A Delsarte–Yudin test of the axes through an eigenspace embedding of the Brouwer–Haemers graph as a ground state of exp(−4r²) on ℝP¹⁹

N = 81 undirected axes in ℝ²⁰ act as classical particles. Two at an angle θ have the distance r = sin θ. The energy E sums exp(−4r²) over all 3240 pairs, and E₀ is its minimum. The candidate is the axes through the vertices of the Brouwer–Haemers graph, which is distance-regular with intersection array {20, 18; 1, 6}, projected on the eigenspace −7 of its adjacency matrix and normalized.

Bounds are rounded outwards (lower ones down, upper ones up). Unlike other decimals, differences from a bound (also as percentages) use its printed value.

A vertex has 20, 60 others at graph distances 1, 2. The eigenvalue equation for the inner products t_i at distance i reads 20t₁ = −7, 1 + t₁ + 18t₂ = −7t₁, so they are −7/20, 1/10. Their squares sum to 81/20 over all vertices, which confirms the dimension 81/(81/20) = 20. For axes these inner products are squared.

With t = cos²θ, a pair has f(t) = exp(4t − 4). The zonal polynomials of ℝP¹⁹ are P₁ = (20t − 1)/19, P₂ = (176t² − 44t + 1)/133, P₃ = (5824t³ − 3120t² + 360t − 5)/3059, … Decimals are calculated from unrounded values, and then rounded.
t | partners n | f | P₁ | P₂ | P₃
1/100 | 60 | 0.019063 | −4/95 | 19/4375 | −0.00055776
49/400 | 20 | 0.029897 | 29/380 | −0.013150 | 0.00097632
So E/N = ½ Σ n f = 0.87086. The candidate's structure factors S_k = 1 + Σ n P_k are S₁ = 0, S₂ = 9477/9500, S₃ = 0.98606, so it's a 1-design. Any configuration's S_k are sums of squares, and for h = Σ c_k P_k,
2E/N = 81c₀ − h(1) + Σ n (f − h) + Σ_(k≥1) c_k S_k.
A bound needs h ≤ f and c₁, c₂, … ≥ 0.

Interpolating f at its own 1/100, 1/100, 49/400, 49/400 gives Newton coefficients 0.019063, 0.076252, 0.1782, 0.25594, and h = 0.023312 + 0.12087 P₁ + 0.21072 P₂ + 0.13443 P₃. It proves E₀/N ≥ 0.6994, and misses the candidate by (c₂S₂ + c₃S₃)/2 ≈ 0.171.

With S₁ = 0 the 80 partners have the mean t = 61/1600, so Jensen's inequality suggests a tangent nearby. At t = 1/26, f = 0.021362 and f′ = 0.085447, so the tangent is h = 0.022348 + 0.081175 P₁. The slack f − h = (t − 1/26)² f⁽²⁾(ξ)/2 is nonnegative, like every derivative of f. Hence E₀/N ≥ (81c₀ − h(1))/2 ≈ (81 × 0.022348 − 0.10352)/2, and
0.8533 ≤ E₀/N ≤ 0.8709.

These bounds differ by 0.0176, which is 28% of the 0.0634 saved over random positions. Of the slack, 22.8% comes from t = 1/100 and 77.2% from t = 49/400. The candidate is not a ground state: numerical descent reaches a verified E/N ≤ 0.8552, which is below the candidate's E/N by 0.0157, or 89% of the gap. So 0.8533 ≤ E₀/N ≤ 0.8552.